Ground-state positivity for the transverse-field Ising model on a graph of five sites and five bonds

Each site has a spin ½ with Pauli matrices X, Y, Z, and a string is a product of these. Without a trial state, bound ⟨O⟩ from below in every ground state, for
  (a) H = −Z₁Z₂ − Z₂Z₃ − Z₂Z₄ − Z₃Z₄ − Z₄Z₅ − X₁ − X₂ − X₃ − X₄ − X₅
    O = Z₁Z₂
  (b) H = −2Z₁Z₂ − Z₂Z₃ − 2Z₂Z₄ − Z₃Z₄ − 2Z₄Z₅ − X₁ − 5X₂ − 5X₃ − 5X₄ − X₅
    O = Z₄Z₅
  (c) H = 2Z₁Z₂ + Z₂Z₃ + 2Z₂Z₄ + Z₃Z₄ + Z₄Z₅ − X₁ − X₂ − 2X₃ − 2X₄ − 2X₅
    O = X₅
  (d) H = 2Z₁Z₂ + 4Z₂Z₃ + 4Z₂Z₄ + 4Z₃Z₄ + 2Z₄Z₅ − X₁ − 2X₂ − X₃ − 2X₄ − X₅
    O = −Z₁Z₂

Lower bounds are rounded down. Percentages come from the rounded numbers as printed.

(a) No operator A can lower a ground state's energy E₀, so ⟨A†[H, A]⟩ = ⟨A†(H − E₀)A⟩ ≥ 0. Write Re for the Hermitian part. Squares have nonnegative means in any state. A commutator with H has mean 0 in any eigenstate. Take
  A₁ = 9X₁ + 4iY₁Z₂
    [H, A₁] = −18iY₁Z₂ − 8X₁ + 8Z₁Z₂ − 8Y₁Y₂
    Re(A₁†[H, A₁]) = −144 + 194Z₁Z₂ + 32X₁ + 32X₂
  A₂ = 11 − 5X₁ − 6X₂ − 5iZ₁Y₂
    A₂†A₂ = 207 − 110X₁ − 132X₂ + 60X₁X₂ + 50Y₁Y₂ − 60Z₁Z₂
  i[H, Y₁Z₂]/2 = −X₁ + Z₁Z₂ − Y₁Y₂, whose mean is 0
Let W = 5Re(A₁†[H, A₁]) + A₂†A₂ + 50(i[H, Y₁Z₂]/2), and compare it with O term by term:
operator | coefficient in W | in 960·O
Z₁Z₂ | 5·194 − 60 + 50 = 960 | 960
X₁ | 5·32 − 110 + 50·(−1) = 0 | 0
X₂ | 5·32 − 132 = 28 | 0
X₁X₂ | 60 | 0
Y₁Y₂ | 50 + 50·(−1) = 0 | 0
1 | 5·(−144) + 207 = −513 | 0
So 960·O = W + 513 − 28X₂ − 60X₁X₂. As ⟨W⟩ ≥ 0 and no string's mean exceeds 1 in size, ⟨O⟩ ≥ (513 − 28 − 60)/960 = 85/192 ≥ 0.4427.

Numerically (uncertified) the mean is 0.578, of which the bound proves 77%.

(b) Take
  A₁ = 3X₅ + iZ₄Y₅
    [H, A₁] = −12iZ₄Y₅ − 4X₅ − 10Y₄Y₅ + 2Z₄Z₅
    Re(A₁†[H, A₁]) = −24 + 40Z₄Z₅ + 10X₄ + 2X₅
  A₂ = 5 − 5X₄ − 2iY₄Z₅
    A₂†A₂ = 54 − 50X₄ − 20Z₄Z₅
Let W = 5Re(A₁†[H, A₁]) + A₂†A₂:
operator | in W | in 180·O
Z₄Z₅ | 5·40 − 20 = 180 | 180
X₄ | 5·10 − 50 = 0 | 0
X₅ | 5·2 = 10 | 0
1 | 5·(−24) + 54 = −66 | 0
So 180·O = W + 66 − 10X₅. Thus ⟨O⟩ ≥ (66 − 10)/180 = 14/45 ≥ 0.3111.

Numerically the mean is 0.346, of which the bound proves 90%.

(c) Take
  A₁ = 7Z₅ − 6iY₅
    [H, A₁] = −12Z₄X₅ + 28iY₅ − 24Z₅
    Re(A₁†[H, A₁]) = −336 − 72Z₄Z₅ + 340X₅
  A₂ = 4 + 9Z₄Z₅ − 8iZ₄Y₅
    A₂†A₂ = 161 + 72Z₄Z₅ − 144X₅
Let W = Re(A₁†[H, A₁]) + A₂†A₂:
operator | in W | in 196·O
X₅ | 340 − 144 = 196 | 196
Z₄Z₅ | −72 + 72 = 0 | 0
1 | −336 + 161 = −175 | 0
So 196·O = W + 175. As ⟨W⟩ ≥ 0, ⟨O⟩ ≥ 25/28 ≥ 0.8928.

Numerically the mean is 0.951, of which the bound proves 94%.

(d) Take
  A₁ = 6Y₁ + 3iX₁Z₂ + 5iZ₁
    [H, A₁] = −24iX₁Z₂ − 22Y₁ − 12iZ₁ − 12X₁Y₂
    Re(A₁†[H, A₁]) = −264 − 210Z₁Z₂ + 182X₁ + 36X₂ − 60Y₁Y₂
  A₂ = 9 − 8X₁ − 4X₂ + 6iZ₁Y₂
    A₂†A₂ = 197 − 144X₁ − 72X₂ + 64X₁X₂ − 96Y₁Y₂ + 48Z₁Z₂
  i[H, Y₁Z₂]/2 = 2X₁ + Z₁Z₂ − 2Y₁Y₂, whose mean is 0
Let W = 2Re(A₁†[H, A₁]) + A₂†A₂ − 108(i[H, Y₁Z₂]/2):
operator | in W | in 480·O
Z₁Z₂ | 2·(−210) + 48 − 108 = −480 | −480
X₁ | 2·182 − 144 − 108·2 = 4 | 0
X₂ | 2·36 − 72 = 0 | 0
Y₁Y₂ | 2·(−60) − 96 − 108·(−2) = 0 | 0
X₁X₂ | 64 | 0
1 | 2·(−264) + 197 = −331 | 0
So 480·O = W + 331 − 4X₁ − 64X₁X₂. Thus ⟨O⟩ ≥ (331 − 4 − 64)/480 = 263/480 ≥ 0.5479.

Numerically the mean is 0.632, of which the bound proves 87%.